Freezing one spin at a time: a lower bound for a seven-site cluster with 14 bonds in the Hubbard model

The seven sites have one orbital each, and the 14 bonds are 1–2–…–7, 1–3, 1–4, 1–5, 1–7, 2–4, 2–5, 2–7 and 3–7. The Hamiltonian is H = −t Σ hᵢⱼ + U Σ nᵢ↑nᵢ↓, where hᵢⱼ = Σσ (c†ᵢσ cⱼσ + h.c.) hops along a bond. Here t = 1 and U = 4, so energies are in units of t.

We bound E₀, the lowest energy of this finite lattice model with four electrons, from below using only 7×7 matrices.

Bounds are rounded outwards (lower ones down, upper ones up), unless marked “about”. Gaps and percentages come from the printed numbers.

The one-electron levels are −4.229, −0.787, −0.618, 0.821, 1, 1.618 and 2.195, so four free electrons close a shell below a gap of 0.169. Minimizing the one-body part and the interaction separately gives about −10.03. From above, the best determinant found, with Sᶻ = 1, gives −8.481 and a Lanczos vector of spin 1 over 441 determinants gives E₀ ≤ −8.785, a correlation energy of 0.304.

Every multiplet has a state with two electrons of each spin. Write H = H↑ + H↓, where H↑ has the up spins' one-body terms and half of the interaction. The down electrons don't move in H↑ (a Falicov–Kimball model), so its minimum is found by freezing them on two sites, raising those by 2, and filling the lowest two levels. H↓ has the same minimum. There are 21 patterns, in 10 symmetry classes, and all were bounded in interval arithmetic in <0.01 s. A bond is cut if just one of its ends holds a frozen electron.

frozen on | equivalent patterns | bonds cut | moving electrons there | energy ≥
{3, 5} | 2 | 8 | 0.17 | −4.5366
{1, 6} | 2 | 7 | 0.14 | −4.4811
{1, 5} | 4 | 7 | 0.19 | −4.4673
{3, 6} | 2 | 6 | 0.13 | −4.4540
{4, 5} | 2 | 6 | 0.19 | −4.4338
{1, 3} | 4 | 7 | 0.22 | −4.3866
{5, 7} | 1 | 8 | 0.24 | −4.3625
{5, 6} | 2 | 4 | 0.16 | −4.3485
{3, 4} | 1 | 6 | 0.23 | −4.3376
{1, 2} | 1 | 8 | 0.28 | −4.2932

With {3, 5} frozen, the filled levels are −3.795 and −0.741, and the next is 0.175. No pattern cuts more than its eight bonds. Before rounding, the filled levels add up to the table's first energy, so E₀ ≥ 2×(−4.5366) = −9.0732. That closes 77% of the distance from −10.03 to the upper bound and leaves 95% of the correlation energy.

Nothing yet makes the frozen and the moving electrons share one density, as the two spins do at Sᶻ = 0 in any multiplet. Adding Σ wᵢ(nᵢ↑ − nᵢ↓) to H↑ and subtracting it from H↓ leaves H unchanged, and keeps the halves mirror images. A moving electron now pays wᵢ and a frozen one −wᵢ. The table gives mean densities per spin and site for the pattern above, each rounded on its own, and tuned values of w, with w₁ = 0.

equivalent sites | frozen | moving | trial state | w
1, 2 | 0 | 0.26 | 0.23 | 0
3, 4 | 1/2 | 0.23 | 0.26 | −0.06
5, 7 | 1/2 | 0.25 | 0.33 | 0.05
6 | 0 | 0.54 | 0.36 | 0.04

lowest patterns now | bonds cut | filled levels' sum ≥ | Σw over the pattern | energy ≥
{1, 6} | 7 | −4.4708 | 0.04 | −4.5108
{3, 5} | 8 | −4.5185 | −0.01 | −4.5085
{1, 5} | 7 | −4.4567 | 0.05 | −4.5067
{5, 7} | 8 | −4.3458 | 0.1 | −4.4458
{5, 6} | 4 | −4.3520 | 0.09 | −4.4420
{3, 6} | 6 | −4.4312 | −0.02 | −4.4112

So E₀ ≥ 2×(−4.5108) = −9.0216, and the gap shrinks by 18%, to 78% of the correlation energy. For other U and electron numbers N the same steps give:

U | N | a lowest pattern at w = 0 | bonds cut | E₀ ≥ | with tuned w | E₀ ≤ (determinant)
−4 | 4 | {3, 5} | 8 | −14.501 | −14.468 | −13.658
0.5 | 4 | {3, 5} | 8 | −9.851 | −9.751 | −9.687
2 | 4 | {3, 5} | 8 | −9.466 | −9.390 | −9.148
8 | 4 | {3, 5} | 8 | −8.527 | −8.512 | −7.309
16 | 4 | {3, 6} | 6 | −8.110 | −7.954 | −5.923
4 | 2 | {6} | 2 | −8.386 | −7.977 | −7.804
4 | 6 | {1, 2, 3} | 8 | −8.555 | −7.355 | −5.948
4 | 8 | {1, 2, 4, 5} | 6 | −3.598 | −2.848 | −1.738
4 | 10 | {3, 4, 5, 6, 7} | 8 | 4.981 | 5.567 | 6.259